Weighted clusters for the spin-1/2 Heisenberg model on the frustrated bilayer square lattice, J = (0.2, 0.5, 1)

Spins 1/2 sit on the infinite frustrated bilayer square lattice. Its 2D cell has two sites (A1, A2), and A1(1,0) is A1 shifted by (1,0) cells. Each cell's nine bonds form three symmetry classes:
class 1, J₁ = 0.2: A1–A1(1,0), A1–A1(0,1), A2–A2(1,0), A2–A2(0,1) (in a layer, making separate nets)
class 2, J₂ = 0.5: A1–A2 (rungs, making dimers)
class 3, J₃ = 1: A1–A2(1,0), A1–A2(−1,0), A1–A2(0,1), A1–A2(0,−1) (diagonals between the layers, making separate nets)
H = Σ J Sᵢ·Sⱼ counts each bond once, with ħ = 1. Bound the ground-state energy per site, e.

Bounds are rounded outwards (lower ones down, upper ones up), and a tiny safety margin can shift even round values. Unless stated otherwise, gaps and percentages come from the printed numbers.

Let c₁, c₂, c₃ be the means of ⟨S·S⟩ over each class. Then e = 0.4 c₁ + 0.25 c₂ + 2c₃. Adding angular momenta shows 4c₃ ≥ −3/2 on a four-arm star (A1, A2(1,0), A2(−1,0), A2(0,1), A2(0,−1)), 4c₁ + 4c₃ ≥ −5/2 on an eight-arm star and c₁ + c₂ + c₃ ≥ −3/4 on a triangle (A1, A2, A2(1,0)). Multiplying by 0.4, 0.0375 and 0.25 and summing gives e ≥ −0.8813.

Any state bounds e from above. These repeat a unit along the given cell vectors, perhaps with commuting or disjoint gates on top, so that interval arithmetic can evaluate them on the infinite lattice.
optimized unit | repeated by | e ≤
four unentangled spins | (1,1) (1,−1) | −0.5375 + 10⁻⁶
four spins with 18 commuting gates exp(−iθSᶻSᶻ), one a bond, in local axes | (1,1) (1,−1) | −0.6685
two 12-site clusters | (4,0) (1,3) | −0.6404
one 16-site cluster joined by four 4-site gates | (2,2) (2,−2) | −0.6851

For Anderson's cluster bound, spread one cell's total couplings, 0.8 for c₁, 0.5 for c₂ and 4 for c₃, over the matching terms in a cluster, to make an operator W. Averaged over its symmetry copies, ⟨W⟩ = 2e in the ground state, so e ≥ λ/2 for its lowest eigenvalue λ. The weights can be tuned, and other terms added with weights that cancel over equivalent places, since neither changes that average. These are six of 50 clusters tried with tuned weights, each the best trade-off of bound and simplicity in its size range, except III, picked as a weaker contrast:
I, a triangle with two of its 13 neighbours: A1, A2, A2(1,0), A2(0,1), A2(0,−1)
II, a square with three of its 20 neighbours: A1, A1(1,0), A1(1,1), A2(0,1), A2(1,0), A1(2,0), A1(1,−1)
III, a class-1 square with four of its 20 neighbours: A1, A1(1,0), A1(1,1), A1(0,1), A2, A2(1,0), A2(0,1), A2(1,1)
IV, a class-2 bond with its eight neighbours: A1, A2, A1(1,0), A1(−1,0), A1(0,1), A1(0,−1), A2(1,0), A2(−1,0), A2(0,1), A2(0,−1)
V, A1 with eight of its nine neighbours and four further sites: A1, A1(1,0), A1(−1,0), A1(0,1), A1(0,−1), A2(1,0), A2(−1,0), A2(0,1), A2(0,−1), A1(1,1), A1(1,−1), A1(−1,1), A1(−1,−1)
VI, a class-1 square with twelve of its 20 neighbours: A1, A1(1,0), A1(1,1), A1(0,1), A2, A2(1,0), A2(0,1), A2(1,1), A1(−1,0), A1(0,−1), A1(2,0), A1(1,−1), A1(−1,1), A1(0,2), A1(2,1), A1(1,2)

The table has certified lower bounds on e, with the number of free weights in brackets. The gap is from a row's best bound to the best trial state's energy, relative to that energy's magnitude, 0.6851.
cluster | sites | bonds by class | equal weights | tuned weights | added pair terms | added four-site terms | gap | seconds
I | 5 | 3+1+3 | −0.9376 | −0.9376 (2) | none free | −0.9376 (3) | 37% | <0.1
II | 7 | 4+1+6 | −0.8916 | −0.8376 (3) | −0.8376 (6) | −0.8376 (21) | 22% | 0.1
III | 8 | 8+4+8 | −1.0050 | none free | none free | none free | 47% | 0.1
IV | 10 | 8+5+8 | −0.7653 | −0.7620 (1) | none free | none free | 11% | 0.7
V | 13 | 12+4+12 | −0.8308 | −0.7583 (2) | −0.7544 (6) | −0.7521 (42) | 9.8% | 10
VI | 16 | 20+4+16 | −0.7951 | −0.7552 (4) | −0.7411 (9) | not run | 8.2% | 21
On VI, tuned weights close 36% of the gap from −0.7951 and added pair terms 13%. The 7 sites of II beat the 8 of III by 0.1674.

Number the sites of V from 1 to 13. Each row's terms share its weight evenly.
for | terms | equal weight | mean in a ground state of that W | tuned weight
c₁ | 1–2, 1–3, 1–4, 1–5 | 4/15 | −0.173 | 0.83
c₁ | 2–10, 2–11, 3–12, 3–13, 4–10, 4–12, 5–11, 5–13 | 8/15 | −0.203 | −0.03
c₂ | 2–6, 3–7, 4–8, 5–9 | 0.5 | 0.138 | 0.5
c₃ | 1–6, 1–7, 1–8, 1–9 | 4/3 | −0.337 | 3.66
c₃ | 6–10, 6–11, 7–12, 7–13, 8–10, 8–12, 9–11, 9–13 | 8/3 | −0.422 | 0.34
Equal weights let c₃ be −0.422 on 6–10 but −0.337 on the equivalent 1–6. Tuning gives these two terms the weights 0.043 and 0.92, and both means become −0.367 in a mixture of the tuned W's lowest states. For total Sᶻ = 1/2, 3/2, 5/2, 7/2, 9/2, W's lowest levels are −1.5165, −1.5165, −1.5164, −1.4781, −1.4162, and no other sector goes below the least of them. With these rounded weights, interval Cholesky factorization proves W ≥ −1.5166, so e ≥ −0.7583.

That optimum still tells apart operators that the lattice makes equivalent. Added terms equalize the sets (a) and (b) in turn.
set | added terms | mean just before its turn | weight
(a) | S·S on 1–10, 1–11, 1–12, 1–13 | 0.232 | −0.8
(a) | S·S on 2–4, 2–5, 3–4, 3–5 | 0.243 | −0.1
(a) | S·S on 6–8, 6–9, 7–8, 7–9 | 0.245 | 0.9
(b) | S·S on 2–3, 4–5 | 0.242 | −0.2
(b) | S·S on 6–7, 8–9 | 0.242 | 0
(b) | S·S on 10–11, 10–12, 11–13, 12–13 | 0.245 | 0.2
The five earlier weights are now 0.9, −0.1, 0.5, 3.8, 0.2. With this rounding, W ≥ −1.5093, so e ≥ −0.7547, a gain of 0.0036. With unrounded weights, the two steps bring 93% and 7% of the gain. The table's −0.7544 comes from a separate certificate, with the weights tuned to seven decimals.

The best lower bound is the table's entry for VI with added pair terms, whose certificate isn't printed. So −0.7411 ≤ e ≤ −0.6851, which is 0.1476 to 0.2036 below the unentangled state's −0.5375. Diagonalizing 20 sites with periods (3,−1) (1,3) gives an uncertified −0.7413, which the lower bound rules out for the infinite lattice.
uncertified mean | optimum of cluster VI | best trial state | difference × coefficient in e
c₁ | −0.2267 | −0.1785 | 0.0193
c₂ | 0.1969 | 0.1775 | −0.0049
c₃ | −0.3498 | −0.3291 | 0.0414
The last column adds up to 0.0558, which differs from cluster VI's gap of 0.0560 owing to rounding.

Retuning cluster V, without added terms, at other values of J₂ gives these bounds, beside its uncertified means:
J₂ | e ≥ | c₁ | c₂ | c₃
−0.1 | −0.8163 | −0.22 | 0.21 | −0.36
0.1 | −0.7953 | −0.21 | 0.21 | −0.36
0.3 | −0.7754 | −0.19 | 0.19 | −0.36
0.7 | −0.7631 | 0.03 | −0.14 | −0.36
0.9 | −0.7825 | 0.10 | −0.25 | −0.36
1.3 | −0.8501 | 0.19 | −0.41 | −0.33
Used as a trial state at another J₂, the original ground state has energy e + (0.5 c₂)(J₂ − 0.5), which can't be below that row's bound. Since e ≤ −0.6851, J₂ = 1.3 gives c₂ ≥ (−0.8501 + 0.6851)/0.4 ≥ −0.413.